Confining the equilibrium size of ¹Eu in two electrons on five charges 1/2 (centred square)

Two electrons move in the continuum around fixed point charges: X(2), X(3), X(4) and X(5) go round a square, at a distance R from X(1) at its centre. In atomic units Ĥ = h₁ + h₂ + 1/r₁₂ + C/R, with h = −∇²/2 − (1/2)/r_X(1) − (1/2)/r_X(2) − (1/2)/r_X(3) − (1/2)/r_X(4) − (1/2)/r_X(5). Here C/R is the centres' exact repulsion, so C is 4·(1/4)/1 + 4·(1/4)/1.414 + 2·(1/4)/2 ≈ 1.957. The point group is D4h, with X(1) at (0, 0, 0)R and X(2) at (1.00, 0, 0)R and the others placed by symmetry. E(R) is the lowest level in ¹Eu (transforming like x). Where is its minimum, with the shape held fixed?

Bounds are rounded outwards (lower ones down, upper ones up), C is rounded down in the bound for small R, and each chord's constant term comes from its rounded slope. Gaps and percentages come from the printed numbers, and the gaps are rounded up.

At each size, h is replaced by certified lower bounds on its levels, and 1/r₁₂ by the smaller (Q r₁₂ Q)⁻¹ on a set Q of orbital pairs. That is Bazley's lower bound on E, and it also gives a ρ below the next level. A normalized ψ of K correlated Gaussians gives the upper bound λ, with residual r = (Ĥ − λ)ψ. For a shift c that makes Ĥ + c positive, (Ĥ − E)(Ĥ − ρ)/(Ĥ + c) ≥ 0. This weighted form of Temple's inequality puts E within the gap μ(ρ + c)/(ρ − λ) of λ, for a certified μ ≥ ⟨r|(Ĥ + c)⁻¹|r⟩, rounded up far enough to cover the rounding of λ. An uncertified scan with a small basis locates the well and guides the choice of sizes. At R = 3.45, where ρ = −0.277 and c = 1.403:

K | λ | weighted gap
8 | −0.3642 | 0.00817·1.126/0.0872 ≤ 0.1055
16 | −0.3674 | 0.00223·1.126/0.0904 ≤ 0.0278
32 | −0.36825 | 0.000468·1.126/0.09125 ≤ 0.00578
64 | −0.368422 | 6.71×10⁻⁵·1.126/0.091422 ≤ 0.000827
128 | −0.368446 | 9.11×10⁻⁶·1.126/0.091446 ≤ 0.000113
256 | −0.3684493 | 1.22×10⁻⁶·1.126/0.0914493 ≤ 0.0000151

The well's lowest upper bound is U = −0.3684493, at R = 3.45. Other sizes, each with its own c, can do with fewer Gaussians where they lie well above that:

R | Bazley | ρ | K | λ | weighted gap | best lower bound L | seconds
1 | 0.1156 | 0.258 | 8 | 0.133 | 0.0122·3.001/0.125 ≤ 0.293 | 0.1156 | 16
2.1 | −0.3319 | −0.194 | 64 | −0.320187 | 6.59×10⁻⁵·1.565/0.126187 ≤ 0.000818 | −0.321005 | 24
3 | −0.3701 | −0.271 | 128 | −0.365602 | 9.64×10⁻⁶·1.207/0.094602 ≤ 0.000123 | −0.365725 | 51
3.3 | −0.3721 | −0.275 | 256 | −0.3682123 | 1.91×10⁻⁶·1.142/0.0932123 ≤ 0.0000235 | −0.3682358 | 120
3.39 | −0.3721 | −0.276 | 256 | −0.3684238 | 1.30×10⁻⁶·1.137/0.0924238 ≤ 0.0000160 | −0.3684398 | 170
3.45 | −0.3719 | −0.277 | 256 | −0.3684493 | 1.22×10⁻⁶·1.126/0.0914493 ≤ 0.0000151 | −0.3684644 | 150
3.49 | −0.3719 | −0.278 | 256 | −0.3684198 | 1.44×10⁻⁶·1.132/0.0904198 ≤ 0.0000181 | −0.3684379 | 140
3.59 | −0.3715 | −0.278 | 256 | −0.3681991 | 1.54×10⁻⁶·1.107/0.0901991 ≤ 0.0000190 | −0.3682181 | 130
3.95 | −0.3688 | −0.279 | 128 | −0.366047 | 8.97×10⁻⁶·1.056/0.087047 ≤ 0.000109 | −0.366156 | 48
5.3 | −0.3523 | −0.274 | 64 | −0.349994 | 7.90×10⁻⁵·0.837/0.075994 ≤ 0.000871 | −0.350865 | 27
10 | −0.3053 | −0.278 | 8 | −0.3014 | 0.00386·0.887/0.0234 ≤ 0.1464 | −0.3053 | 32
21 | −0.2972 | −0.298 | 32 | −0.273 | no bound | −0.2972 | 29
45 | −0.2613 | −0.257 | 8 | −0.26030 | 0.00149·1.19/0.00330 ≤ 0.53731 | −0.2613 | 19

Scaling lengths by R turns R²Ĥ into a kinetic energy plus R times a fixed potential, so R²E is concave and lies above its chords. Between sizes a and b, R²(E − U) is therefore at least its own chord less |U|(R − a)(b − R). Give each size with L > U the reach w = R√((L − U)/|U|), rounded down. By Cauchy–Schwarz, E stays above U between two sizes whose reaches add up to more than the step between them:

R | L − U | w | w + next w, against the step
1 | 0.4840493 | 1.14 | 1.893 > 1.1
2.1 | 0.0474443 | 0.753 | 1.01 > 0.9
3 | 0.0027243 | 0.257 | 0.3364 > 0.3
3.3 | 0.0002135 | 0.0794 | 0.0966 > 0.09
3.39 | 0.0000095 | 0.0172 | —
3.45 | −0.0000151 | no reach | —
3.49 | 0.0000114 | 0.0194 | 0.1093 > 0.1
3.59 | 0.0002312 | 0.0899 | 0.4009 > 0.36
3.95 | 0.0022933 | 0.311 | 1.461 > 1.35
5.3 | 0.0175843 | 1.15 | 5.28 > 4.7
10 | 0.0631493 | 4.13 | 13.36 > 11
21 | 0.0712493 | 9.23 | 33.43 > 24
45 | 0.1071493 | 24.2 | —

For small R, uniting the centres and dropping the electrons' repulsion (1s², charge 5/2) gives E ≥ −6.25 + 1.9571/R, which is at least 0.27 up to R = 0.3. Its reach there is 0.394, and 1.534 > 0.7 joins it to R = 1. For large R, the lowest level of h is above −0.1695 at R = 45 and never falls on stretching (Lieb and Simon), so from there on E ≥ −0.3390 > U. Over all R, then, E is lowest between R = 3.39 and 3.49 (±1.5%). The chords there, rounded down to R²E ≥ 4.3256311 − 2.5250083R and 4.4086567 − 2.5490737R, keep E above −0.368482 and −0.368467, so that minimum is in [−0.368482, −0.3684493]. The minimum is between 0.1184493 and 0.118482 below separated centres with one 1s electron on a charge 1/2 and one 1s electron on another charge 1/2 (−1/8 − 1/8 = −0.25), a depth known to ±0.014%. Other ways of breaking up, or of changing shape, may lie lower. Bazley's bounds alone first exceed U at R = 2.1 and 5.3, going outwards.